A pseudospin-7/2 Bose gas with collision energies 0, 6, 5, 5: bounds for all particle numbers

N bosons share the 8 states of a pseudospin f = 7/2, such as the lowest Landau level of a sphere with 7 vortices. With n_F the number of pairs of total spin F = 1, 3, 5, 7,
H = 6 n₃ + 5 n₅ + 5 n₇.
Bound the ground-state energy E_N for every N, and the energy per pair e = lim 2E_N/N².

Bounds are rounded outwards (lower ones down, upper ones up). Gaps and percentages come from the printed numbers, and pair fractions are rounded to sum to 1.

The energy per pair is linear in the fractions x_F of pairs with each F, and any condensate bounds it from above. In one Zeeman state the x_F are squared Clebsch–Gordan coefficients, and the energies are about 5 for |7/2⟩, 5 for |5/2⟩, 5.303 for |3/2⟩ and 4.229 for |1/2⟩. The lowest has x = (4/21, 2/11, 20/91, 175/429). Among all superpositions of two Zeeman states, the following have the two lowest interior minima. The state √p |7/2⟩ + √(1 − p) |−7/2⟩ has 5 p² + 5 (1 − p)² + (54/11) p(1 − p), which is 41/11 ≤ 3.727273 at p = 1/2. The state √p |3/2⟩ + √(1 − p) |−1/2⟩ has (175/33) p² + (977/231) (1 − p)² + (1555/231) p(1 − p), which is at most 3.963139 at p = 0.308. A search over all 8 amplitudes finds nothing below the best of these, so e ≤ 3.727273, with x ≈ (0.292, 0.186, 0.022, 0.500).

For k = 1, …, 7, the rank-k multipole's square, N + 2 Σ R_k(F) n_F with the 6j symbol R_k(F) = 8{7/2 7/2 F; 7/2 7/2 k}, isn't negative. So G_k = Σ R_k(F) x_F ≥ −1/(N − 1), which tends to 0. Minimizing over the x_F under such conditions bounds e from below. Start from e ≥ 0 at x₁ = 1, and each time impose the violated one that gains most. Bounds come from the unrounded minima.
1. G₃ = (−143 x₁ + 93 x₃ − 3 x₅ + 49 x₇)/231 is −13/21 there. Imposing G₃ ≥ 0 gives e ≥ 3.635593, at x₁ = 93/236 and x₃ = 143/236. In its place, G₁ (which was −0.94) would give 2.731481, G₆ (which was −0.33) would give 2.357142 and G₅ (which was −0.048) would give 0.580357.
2. G₅ = (−143 x₁ − 39 x₃ + 1089 x₅ + 49 x₇)/3003 is −0.0266 there. Imposing G₅ ≥ 0 gives e ≥ 3.723958, at x₁ = 49/192 and x₇ = 143/192. In its place, G₁ (which was −0.74) would give 3.696230 and G₄ (which was −0.12) would give 3.675675.
3. G₆ = (−143 x₁ + 221 x₃ + 53 x₅ + x₇)/429 is −1/12 there. Imposing G₆ ≥ 0 gives e ≥ 3.727182, at x₁ ≈ 0.291, x₃ ≈ 0.180, x₅ ≈ 0.022 and x₇ ≈ 0.507.
All 7 now hold. As Σ x_F = 1,
6 x₃ + 5 x₅ + 5 x₇ = 3757/1008 + (823/144) G₃ + (533/144) G₅ + (13/336) G₆,
so for every N, (3757/1008) N(N − 1) − (1059/112) N ≤ 2E_N ≤ (41/11) N(N − 1).

Unrounded, the best condensate has G₁ = 0, G₂ ≈ 0.47, G₃ = 0, G₄ ≈ 0.071, G₅ = 0, G₆ ≈ 0.0023, G₇ ≈ 0.27. With its energy rounded up to 3.727273, the excess of 0.000091 over 3.727182 comes from the certificate's terms (multiplier times value in the unrounded state), led by (13/336)·0.00233 for G₆ (99%). The other 1% is rounding.

Any q of the bosons have at least the q-particle ground energy, so that energy per pair also bounds e. It can be taken for the plain H, or after subtracting the best multiples of the G_k.
q | levels | e ≥, plain | e ≥, with G_k | gap | time
2 | 4 | 0.000000 | 3.727182 | 0.0087% | <1 ms
3 | 10 | 2.261183 | 3.727182 | 0.0087% | 50 ms
4 | 24 | 2.261183 | 3.727182 | 0.0087% | 80 ms
6 | 94 | 2.916014 | 3.727182 | 0.0087% | 0.1 s
8 | 289 | 3.114547 | 3.727182 | 0.0087% | 0.2 s
Gaps are shares of 43/9 − 3.727273, the gain over the mean pair energy. So 3.727182 ≤ e ≤ 3.727273. With the energy capped at that upper bound, the linear program proves that the optimal condensate has 0.290 ≤ x₁ and a spin per boson, √(15.75 G₁), of at most 0.39.

At finite N, the bounds on E_N are:
N | ≥ (same certificate) | ≥ (linear program at this N) | ≤ (diagonalization) | ≤ (condensate)
6 | 27.5 | 37.6 | 43.8 | 56.0
8 | 66.5 | 79.7 | 87.3 | 104.4
9 | 91.6 | 106.3 | 117.0 | 134.2
12 | 189.2 | 208.3 | 220.6 | 246.0
16 | 371.6 | 396.1 | 413.5 | 447.3